Gap of a frustration-free condensate with 3 modes

N bosons with annihilators a, b, c have the Hamiltonian H/N, where H = 3B₁†B₁ + 2B₂†B₂ and
B₁ = ab − 2b²
B₂ = ac − 2bc
Bound the least nonzero level Δ as N → ∞.

All bounds are rounded outwards (lower ones down, upper ones up). The percentage width comes from the printed bounds.

H is a sum of positive terms hᵢⱼ, one for each pair of particles. On monomials in the creation operators it acts by differentiation, and is an integer matrix. It conserves n(c). Two particles: H = [[3,−12], [−6,24]] on ab,b²; H = [[2,−4], [−4,8]] on ac,bc; and H = 0 on any other pair. So a pair term has norm 27.

Upper bounds. A condensate φ on which every B vanishes has zero energy. Move one boson to an eigenvector of the weighted sum of ∇B∇Bᵀ/|φ|². That state is an eigenstate of H/N up to an error of order 1/√N, so each nonzero eigenvalue x is at least Δ. A search for condensates with low x gave these examples. By amplitudes a:b:c,
1:0:0 has [[0,0,0], [0,3,0], [0,0,2]], x(x − 2)(x − 3) = 0, so Δ ≤ 2.
0:0:1 has [[2,−4,0], [−4,8,0], [0,0,0]], x²(x − 10) = 0, so Δ ≤ 10.
2:1:0 has [[3,−6,0], [−6,12,0], [0,0,0]]/5, x²(x − 3) = 0, so Δ ≤ 3.
12:6:1 has [[110,−220,0], [−220,440,0], [0,0,0]]/181, x²(181x − 550) = 0, so Δ ≤ 550/181.
2:1:1 has [[5,−10,0], [−10,20,0], [0,0,0]]/6, x²(6x − 25) = 0, so Δ ≤ 25/6.
2:1:2 has [[11,−22,0], [−22,44,0], [0,0,0]]/9, x²(9x − 55) = 0, so Δ ≤ 55/9.

Lower bounds. H² sums products of pair terms that coincide (≥ 0), share one particle (T) or are disjoint (R ≥ 0). If T + tR ≥ κH for n particles and some fixed t, averaging over the n-subsets of N particles gives T + tR(n − 3)/(N − 3) ≥ κH(N − 2)/(n − 2). For large N the left side is at most H², so Δ ≥ κ/(n − 2). For n = 3, κ is the least generalized eigenvalue away from the zero mode. On the classes of connected states on which H acts:
a²b,ab²,b³: H = [[6,−12,0], [−12,30,−36], [0,−12,72]], T = [[18,−108,432], [−108,666,−2700], [144,−900,3672]], κ² − 54κ + 9 = 0, κ = 27 − 12√5
a²c,abc,b²c: H = [[4,−4,0], [−8,13,−20], [0,−10,40]], T = [[8,−28,80], [−56,220,−656], [80,−328,992]], 5κ² − 134κ + 48 = 0, κ = (67 − √4249)/5
ac²,bc²: H = [[4,−8], [−8,16]], T = [[40,−80], [−80,160]], κ = 10
So Δ ≥ 0.167.
For n = 4, t = 1, κ is the least generalized eigenvalue away from the zero mode. On the classes of connected states on which H acts:
a³b,a²b²,ab³,b⁴: H = [[9,−12,0,0], [−18,36,−36,0], [0,−24,81,−72], [0,0,−18,144]], T + R = [[54,−216,432,0], [−324,1404,−3240,2592], [432,−2160,6534,−14256], [0,432,−3564,18144]], (κ − 54)(κ² − 135κ + 54) = 0, κ = 0.4012
a³c,a²bc,ab²c,b³c: H = [[6,−4,0,0], [−12,18,−20,0], [0,−20,48,−48], [0,0,−16,96]], T + R = [[24,−56,80,0], [−168,490,−916,960], [240,−916,2482,−5820], [0,320,−1940,7800]], 20κ³ − 2301κ² + 49309κ − 38100 = 0, κ = 0.8025
a²c²,abc²,b²c²: H = [[8,−8,0], [−16,23,−28], [0,−14,56]], T + R = [[112,−168,224], [−336,768,−1728], [224,−864,2560]], 7κ² − 418κ + 3696 = 0, κ = 10.79
ac³,bc³: H = [[6,−12], [−12,24]], T + R = [[120,−240], [−240,480]], κ = 20
So Δ ≥ 0.200.

Lower bounds on Δ as n grows. Knabe's version uses only the n-particle gap ε and the pair term's norm, and the other columns are κ/(n − 2):
n | largest matrix | gap ε of H ≥ | Knabe (ε − 27)/(n − 2) | t = 0 | t = 1 | t = 100 | seconds
3 | 3 | 10.82 | none | 0.167 | 0.167 | 0.167 | 0.03
4 | 4 | 11.7 | none | 0.167 | 0.200 | 0.326 | 0.04
5 | 5 | 12.62 | none | 0.167 | 0.233 | 0.484 | 0.05
7 | 7 | 14.59 | none | 0.167 | 0.300 | 0.792 | 0.07
10 | 10 | 17.89 | none | 0.167 | 0.400 | 1.22 | 0.09
15 | 15 | 24.32 | none | 0.167 | 0.566 | 1.81 | 0.1
25 | 25 | 40.38 | 0.581 | 0.167 | 0.892 | 1.975 | 0.2

So 1.975 ≤ Δ ≤ 2, a width of 1.3% of the upper bound. A worst state (uncertified) at n = 25, t = 100 has mean composition 96:<1:4%, against 100:0:0% for the best condensate above.